Weighted clusters for the spin-1/2 ring-exchange model on the J₁–J₂ pyrochlore lattice, J = (1, 0.3), K = 0.1

Spins 1/2 sit on the infinite J₁–J₂ pyrochlore lattice. Its 3D cell has four sites (A1 to A4), and A2(0,0,1) is A2 shifted by (0,0,1) cells. Each cell's 36 bonds form two symmetry classes:
class 1, J₁ = 1: A1–A2, A1–A2(0,0,1), A1–A3, A1–A3(1,0,0), A1–A4, A1–A4(0,1,0), A2–A3(1,0,0), A2–A3(0,0,−1), A2–A4(0,1,0), A2–A4(0,0,−1), A3–A4, A3–A4(−1,1,0) (first neighbours, making a connected net)
class 2, J₂ = 0.3: A1–A2(−1,0,0), A1–A2(0,−1,0), A1–A2(1,0,1), A1–A2(0,1,1), A1–A3(0,1,0), A1–A3(0,0,−1), A1–A3(1,−1,0), A1–A3(1,0,1), A1–A4(1,0,0), A1–A4(0,0,−1), A1–A4(−1,1,0), A1–A4(0,1,1), A2–A3, A2–A3(0,1,0), A2–A3(1,0,−1), A2–A3(1,−1,−1), A2–A4, A2–A4(1,0,0), A2–A4(0,1,−1), A2–A4(−1,1,−1), A3–A4(−1,0,0), A3–A4(0,1,0), A3–A4(−1,0,−1), A3–A4(0,1,1) (second neighbours, making a connected net)
H = Σ J Sᵢ·Sⱼ + K Σ R counts each bond once, with K = 0.1 and ħ = 1. Each cell has a term R on the rings A1–A2–A3(1,0,0)–A4(0,1,0), A1–A2–A4(0,1,0)–A3(1,0,0), A1–A2(0,0,1)–A3–A4, A1–A2(0,0,1)–A4–A3, A1–A3–A2(0,0,1)–A4 and A1–A3(1,0,0)–A2–A4(0,1,0). It is the cyclic permutation of the four spins plus its inverse. Bound the ground-state energy per site, e.

Bounds are rounded outwards (lower ones down, upper ones up). Gaps and percentages come from the printed numbers.

Let c₁, c₂ be the means of ⟨S·S⟩ over each class and r that of ⟨R⟩ over the rings. Then e = 3c₁ + 1.8 c₂ + 0.15 r. One bond has S·S = −3/4, 1/4 at total spin 0, 1, with levels −0.75, 0.25 in class 1; −0.225, 0.075 in class 2. R lies between −2 and 2. Term by term, e ≥ −3 × 0.75 − 6 × 0.225 − (3/2) × 0.2 = −3.9000.

Any state bounds e from above. These repeat a unit along the given cell vectors, perhaps with commuting or disjoint gates on top, so that interval arithmetic can evaluate them on the infinite lattice.
optimized unit | repeated by | e ≤
four unentangled spins | (1,0,0) (0,1,0) (0,0,1) | −0.4333
one 16-site cluster | (1,0,2) (1,0,0) (1,−2,0) | −0.5201
one 16-site cluster joined by three 4-site gates | (1,1,1) (1,0,2) (1,−1,−1) | −0.5797

For Anderson's cluster bound, spread one cell's total couplings, 12 for c₁, 7.2 for c₂ and 0.6 for r, over the matching terms in a cluster, to make an operator W. Averaged over its symmetry copies, ⟨W⟩ = 4e in the ground state, so e ≥ λ/4 for its lowest eigenvalue λ. The weights can be tuned, and other terms added with weights that cancel over equivalent places, since neither changes that average. These are six of 50 clusters tried with tuned weights, each the best trade-off of bound and simplicity in its size range, except V, picked as a weaker contrast:
I, a class-1 tetrahedron with three of its 36 neighbours: A1, A2, A3(1,0,0), A4(0,1,0), A2(0,0,1), A2(1,0,1), A2(0,1,1)
II, a triangle with six of its 33 neighbours: A1, A2, A4, A3, A3(1,0,0), A2(0,0,1), A4(0,1,0), A2(0,−1,0), A4(0,0,−1)
III, a triangle with eight of its 33 neighbours: A1, A2, A4, A3, A3(1,0,0), A2(0,0,1), A4(0,1,0), A2(0,−1,0), A4(0,0,−1), A3(0,0,−1), A3(1,−1,0)
IV, A1 with twelve of its 18 neighbours: A1, A2, A3, A4, A2(0,0,1), A3(1,0,0), A4(0,1,0), A3(0,0,−1), A4(0,0,−1), A2(−1,0,0), A2(0,−1,0), A3(1,−1,0), A4(−1,1,0)
V, A1 with six of its 18 neighbours and six further sites: A1, A2, A3, A4, A2(0,0,1), A3(1,0,0), A4(0,1,0), A1(1,0,0), A1(−1,0,0), A1(0,1,0), A1(0,−1,0), A1(0,0,1), A1(0,0,−1)
VI, a class-1 tetrahedron with twelve of its 36 neighbours: A1, A2, A3(1,0,0), A4(0,1,0), A3, A4, A1(1,0,0), A1(0,1,0), A1(0,0,−1), A2(0,0,1), A3(0,1,0), A3(0,0,−1), A4(1,0,0), A4(0,0,−1), A2(1,0,1), A2(0,1,1)

The table has certified lower bounds on e, with the number of free weights in brackets. The gap is from a row's best bound to the best trial state's energy, relative to 0.6172, that state's depth below the infinite-temperature energy 0.0375.
cluster | sites | bonds by class | equal weights | tuned weights | added pair terms | added four-site terms | gap | seconds
I | 7 | 9+6 | −1.2627 | −0.8601 (2) | none free | none free | 45% | <0.1
II | 9 | 14+11 | −0.9129 | −0.7871 (12) | −0.7811 (14) | −0.7588 (83) | 29% | 0.7
III | 11 | 18+15 | −0.8880 | −0.7336 (16) | −0.7320 (23) | not run | 25% | 0.6
IV | 13 | 21+20 | −0.8739 | −0.6997 (22) | −0.6970 (36) | not run | 19% | 3
V | 13 | 18+18 | −0.9527 | −0.7580 (3) | −0.7516 (4) | −0.7473 (14) | 27% | 2
VI | 16 | 30+24 | −0.7526 | −0.6704 (3) | none free | not run | 15% | 15
On VI, tuned weights close 48% of the gap from −0.7526 and added pair terms none. The 11 sites of III beat the 13 of V by 0.0153.

Number the sites of V from 1 to 13. Each row's terms share its weight evenly.
for | terms | equal weight | mean in a ground state of that W | tuned weight
c₁ | 1–2, 1–3, 1–4, 1–5, 1–6, 1–7 | 4 | −0.220 | 4.4
c₁ | 2–6, 2–7, 3–4, 3–5, 4–5, 6–7 | 4 | 0.090 | 5.6
c₁ | 2–13, 3–9, 4–11, 5–12, 6–8, 7–10 | 4 | −0.640 | 2
c₂ | 2–3, 2–4, 3–7, 4–6, 5–6, 5–7 | 2.4 | −0.017 | 3.3
c₂ | 2–8, 2–10, 3–11, 3–12, 4–9, 4–12, 5–9, 5–11, 6–10, 6–13, 7–8, 7–13 | 4.8 | −0.105 | 3.9
r | 1–2–6–7, 1–2–7–6, 1–3–5–4, 1–5–3–4, 1–5–4–3, 1–6–2–7 | 0.6 | −0.306 | 0.6
Equal weights let c₁ be −0.640 on 2–13 but 0.090 on the equivalent 2–6. Tuning gives these two terms the weights 0.33 and 0.93, and both means become −0.149 in a mixture of the tuned W's lowest states. For total Sᶻ = 1/2, 3/2, 5/2, 7/2, 9/2, W's lowest levels are −3.0317, −3.0317, −3.0247, −2.5713, −1.0884, and no other sector goes below the least of them. With these rounded weights, interval Cholesky factorization proves W ≥ −3.0318, so e ≥ −0.7580.

That optimum still tells apart operators that the lattice makes equivalent. Added terms equalize the set below.
added terms | mean beforehand | weight
S·S on 1–8, 1–9, 1–10, 1–11, 1–12, 1–13 | 0.118 | −0.94
S·S on 2–5, 3–6, 4–7 | 0.177 | 0.94
The six earlier weights are now 5.07, 5.12, 1.81, 3.62, 3.58, 0.6. With this rounding, W ≥ −3.0063, so e ≥ −0.7516, a gain of 0.0064.

The best lower bound is the table's entry for VI with tuned weights, whose certificate isn't printed. So −0.6704 ≤ e ≤ −0.5797, which is 0.1464 to 0.2371 below the unentangled state's −0.4333.
uncertified mean | optimum of cluster VI | best trial state | difference × coefficient in e
c₁ | −0.1426 | −0.1470 | −0.0132
c₂ | −0.1025 | −0.0558 | 0.0841
r | −0.3859 | −0.2556 | 0.0195
The last column adds up to 0.0904, which differs from cluster VI's gap of 0.0907 owing to rounding.

Retuning cluster IV, without added terms, at other values of K gives these bounds, beside its uncertified means:
K | e ≥ | c₁ | c₂ | r
−0.5 | −0.8818 | 0.04 | −0.18 | 0.90
−0.3 | −0.6695 | −0.06 | −0.17 | 0.39
−0.1 | −0.6285 | −0.14 | −0.13 | −0.07
0.3 | −0.8431 | −0.11 | −0.15 | −0.53
0.5 | −1.0095 | −0.10 | −0.15 | −0.58
0.9 | −1.3718 | −0.09 | −0.14 | −0.63
Used as a trial state at another K, the original ground state has energy e + (1.5 r)(K − 0.1), which can't be below that row's bound. Since e ≤ −0.5797, K = 0.9 gives r ≥ (−1.3718 + 0.5797)/1.2 ≥ −0.661 and K = −0.3 gives r ≤ (−0.6695 + 0.5797)/(−0.6) ≤ 0.150.